An electron in a disc with a harmonic potential and a Robin wall: Temple and Lehmann bounds

In effective atomic units, H = −½∇² + 0.00125r² acts in the 2D continuum region r < 5, with ∂ψ/∂r = −0.25ψ at r = 5. States go as e^(imφ). Enclose E, the lowest level with m = −3. Levels are counted within that sector.

Bounds, including intermediate ones, are rounded outwards (lower ones down, upper ones up). Gaps and percentages come from the printed numbers.

If E < ρ ≤ E₂, the second level, then (H − E)(H − ρ) ≥ 0. That gives Temple's E ≥ ⟨H⟩ − variance/(ρ − ⟨H⟩) whenever ⟨H⟩ < ρ. Since 0.00125r² ≥ 0, and the second level without it is at least 1.342, E₂ ≥ 1.342. Rounding down, take ρ = 1.34.

Put r = 5x and write the radial function as r³ f(x). On 0 < x < 1,
  Hf = [−16x f″ − 112f′ + 25x³ f]/(800x).
The measure is x⁷ dx, and f needs f′(1) = −(17/4)f(1). The first three basis functions are
  f₁ = 25 − 17x²,  Hf₁ = 136/25 + (25/32)x² − (17/32)x⁴
  f₂ = 33x² − 25x⁴,  Hf₂ = −264/25 + 20x² + (33/32)x⁴ − (25/32)x⁶
  f₃ = 41x⁴ − 33x⁶,  Hf₃ = −(164/5)x² + (1188/25)x⁴ + (41/32)x⁶ − (33/32)x⁸
i, j | ⟨fᵢ, fⱼ⟩ | ⟨fᵢ, Hfⱼ⟩ | ⟨Hfᵢ, Hfⱼ⟩
1, 1 | 413/24 | 1366961/168000 | ≈4.07674383
1, 2 | 589/42 | 9340613/1344000 | ≈4.05700080
2, 2 | 1339/112 | 13569557/2016000 | 165791999/30720000
1, 3 | 3953/336 | 271177/44800 | ≈4.03701138
2, 3 | 1739/168 | 5156411/806400 | 172052971/26880000
3, 3 | 2203/240 | 130637/20160 | ≈8.49857322

Alone, f₁ has ⟨H⟩ ≈ 0.4728 and variance 0.01333. Subtracting 0.01333/0.8672 ≈ 0.0154 gives E ≥ 0.4574.
The 2×2 secular equation ε² − 2.00538ε + 0.713419 ≈ 0 has roots 0.46235 and 1.5431 (rounded up), so E ≤ 0.46235. Lehmann's vector, which maximizes the Temple bound, is near
  f = 3f₁ − f₂ = 75 − 84x² + 25x⁴,
  Hf = 672/25 − (565/32)x² − (21/8)x⁴ + (25/32)x⁶,
with ⟨H⟩ ≈ 0.462728 and variance 4.928e-4. Subtracting 4.928e-4/0.8773 ≈ 0.000562 gives E ≥ 0.462166.
The 3×3 secular equation ε³ − 5.35954ε² + 7.08887ε − 2.23028 ≈ 0 has roots 0.46221, 1.3667 and 3.5307 (rounded up), so E ≤ 0.46221. Lehmann's vector is near
  f = 22f₁ − 11f₂ + 2f₃ = 550 − 737x² + 357x⁴ − 66x⁶,
  Hf = 5896/25 − (21473/80)x² + (57607/800)x⁴ + (357/32)x⁶ − (33/16)x⁸,
with ⟨H⟩ ≈ 0.46222928 and variance 2.100e-5. Subtracting 2.100e-5/0.8778 ≈ 0.00002392 gives E ≥ 0.4622053.

More polynomials close the gap, which is given relative to Δ = E₂ − E ≈ 0.894:
functions | Ritz upper | Temple with Ritz's vector | Lehmann lower | gap/Δ | seconds
1 | 0.473 | 0.457 | 0.457 | 0.018 | 0.002
2 | 0.46235 | 0.46179 | 0.46217 | 2.0e-4 | 0.002
3 | 0.4622072 | 0.4622007 | 0.4622055 | 1.9e-6 | 0.004
4 | 0.462206348 | 0.462206314 | 0.462206330 | 2.0e-8 | 0.004

The lower bound that each floor gives, with three functions (the last is min Hψ/ψ for a polynomial with one node):
floor | ρ | Lehmann
potential's minimum | 1.342 | 0.46220558
local energy | 1.355 | 0.46220622
At ρ = 1.34, raising the lower bound from 0.4622055 to 0.462206330 closes 49% of the 3-function gap.

Local-energy bounds on the same level with ∂ψ/∂r = −σψ at r = 5:
σ | lower | upper
0 | 0.37523 | 0.37524
0.2 | 0.44686 | 0.44687
2 | 0.69396 | 0.69397
∞ (ψ = 0) | 0.82861 | 0.82862